Is there a gap in a qubit chain with the moves 0011 ↔ 1001 and 1011 ↔ 1110?

Each site of an infinite chain has the states |0⟩, |1⟩, and H = Σhᵢ, where hᵢ acts on 4 consecutive sites as P₁ + P₂ + P₃, with orthogonal projectors on
P₁: 3|0011⟩ − 2|1001⟩
P₂: 3|1011⟩ − |1110⟩
P₃: the span of |0001⟩, |1000⟩, |1010⟩
Bound Δ, the infimum of the positive spectrum over all finite defects and domain walls between zero-energy states.

All bounds are rounded outwards (lower ones down, upper ones up). The percentage width comes from the printed bounds, as does the percentage after “at least”, which is rounded down.

The moves conserve the count N(1). Up to period 3, the repeating patterns on which no term acts are 0 and 1.

Upper bounds. H maps a finite defect in such patterns only to other shapes and positions of it, and any positive level among these is at least Δ (z is the Bloch phase per step, tried at ±1). A search of hundreds of defects for low levels gave these examples:
- …000 1101 000… and …000 100101 000… form a closed class, which stays in place. On it 13H = [[48,−6], [−6,43]]. Here the lowest level is 3.
- …000 1 000… cannot move. On it H = 2.
- …111 0 111… only hops, in steps of 2. On it 10H = 10 − 3z − 3z⁻¹. At z = 1 this is 2/5.
- …111 00 111… reaches more than 1000 shapes. Keeping 3, 10, 40, 200, 1000 of them, always adding the narrowest neighbour (widths up to 6, 20, 80, 400, 2000), and minimizing ⟨H²⟩/⟨H⟩, which ignores zero modes, gives Δ ≤ 0.130, 0.1194, 0.1194, 0.1194, 0.1194, the last at z = 1.

On 5 sites, h₁+h₂ splits the strings on which it acts into connected classes:
00001 (and 8 more with this spectrum): 1
00011 01001: [[22,−6], [−6,4]]/13, characteristic polynomial 13x² − 26x + 4, eigenvalues (13 − 3√13)/13, (13 + 3√13)/13
00110 10010 (and 4 more with this spectrum): [[9,−6], [−6,4]]/13, eigenvalues 0, 1
00111 10011 11001: [[9,−6,0], [−6,13,−6], [0,−6,4]]/13, eigenvalues 0, 7/13, 19/13
10001: 2

On 7 sites, h₁+h₂+h₃+h₄ has these lowest classes:
0000111 0010011 0011001 1000011 1001001: [[22,−6,0,0,0], [−6,13,−6,0,0], [0,−6,13,0,−6], [0,0,0,35,−6], [0,0,−6,−6,8]]/13, eigenvalues 0.147, 0.667, 1.41, 1.98, …
0001011 0001110 0100110 0110010: [[247,−39,0,0], [−39,233,−60,0], [0,−60,130,−60], [0,0,−60,40]]/130, characteristic polynomial (x − 1)(1690x³ − 6760x² + 6803x − 320), eigenvalues 0.0494, 1, 1.71, 2.24
0001111 0100111 0101101 0110011 0111001: [[220,−60,0,0,0], [−60,130,0,−60,0], [0,0,117,0,−39], [0,−60,0,130,−60], [0,0,−39,−60,53]]/130, characteristic polynomial (x − 1)(10985x⁴ − 43940x³ + 53287x² − 18694x + 288), eigenvalues 0.0161, 0.574, 1, 1.43, …
0011011 0011110 1001011 1001110 1011010 1100110 1110010: [[207,−39,−60,0,0,0,0], [−39,103,0,−60,0,0,0], [−60,0,157,−39,0,0,0], [0,−60,−39,143,0,−60,0], [0,0,0,0,247,0,−39], [0,0,0,−60,0,130,−60], [0,0,0,0,−39,−60,53]]/130, eigenvalues 0.0281, 0.325, 1 (×2), 1.61, …
the 10 strings connected to 0011111: eigenvalues 0, 0.0112, 0.247, 0.667, 0.724, …

Lower bounds. Let εₘ be the least nonzero level of m consecutive terms with open ends. Terms more than 3 apart commute, so their products are ≥ 0, and ‖h‖ ≤ 1. Squaring the block and adding its translates, as Knabe did, then gives Δ ≥ (mεₘ − 3²)/(m − 3), which no length below makes positive. More flexibly, a semidefinite program makes Σᵢⱼhᵢhⱼ/(m − |i − j|) − γΣhᵢ/m + Y⊗1 − 1⊗Y ≥ 0 on the block, where Y acts on the excited states of m − 1 terms, within each class of strings that they connect. Over all translates Y cancels and only distant products are missing, so H² ≥ γH and Δ ≥ γ.
m | largest matrix | εₘ ≥ | in the class of | unknowns in Y | γ | seconds
4 | 10 | 0.0112 | 0011111 | 71 | fails (≈ −0.97) | 0.09
5 | 14 | 0.00009 | 00111111 | 239 | fails (≈ −0.56) | 0.2
6 | 33 | 0.000120 | 001111111 | 735 | 0.1132 | 2
7 | 55 | 0.000135 | 0011111111 | 2496 | 0.1132 | 9
8 | 112 | 0.000140 | 00111111111 | – | not run | 0.4
9 | 222 | 0.000142 | 001111111111 | – | not run | 0.7

What mattered at m = 6. Each version of that inequality is limited by a worst block state (uncertified), whose products at distance 0, 1, … add up to about the best γ, in units of its energy. With Y = 0 it has ≈0, <1, 50, <1, 1, 49% of its energy on successive terms, whereas Y forces equal shares.
version | % of its energy in the leading parts of h | products by distance | γ
Y = 0 | P₂: 97, P₁: 3, the rest: <1 | 1.000, 0.008, −0.031, −1.950, ≈0, ≈0 | none
no products beyond distance 3 | P₁: 64, P₂: 36 | 1.000, −0.594, −0.107, −0.187 | 0.1118
full | P₁: 65, P₂: 35 | 1.000, −0.597, −0.107, −0.183, ≈0, 0.0004 | 0.1132

So 0.1132 ≤ Δ ≤ 0.1194, a width of 5.2% of the upper bound. The level ε₉ ≤ 0.000143, with 1, 1, 4, 7, 21, 21, 8, 25, 12% of its energy on successive terms, lies at least 99% below Δ: the ends put it inside the bulk gap.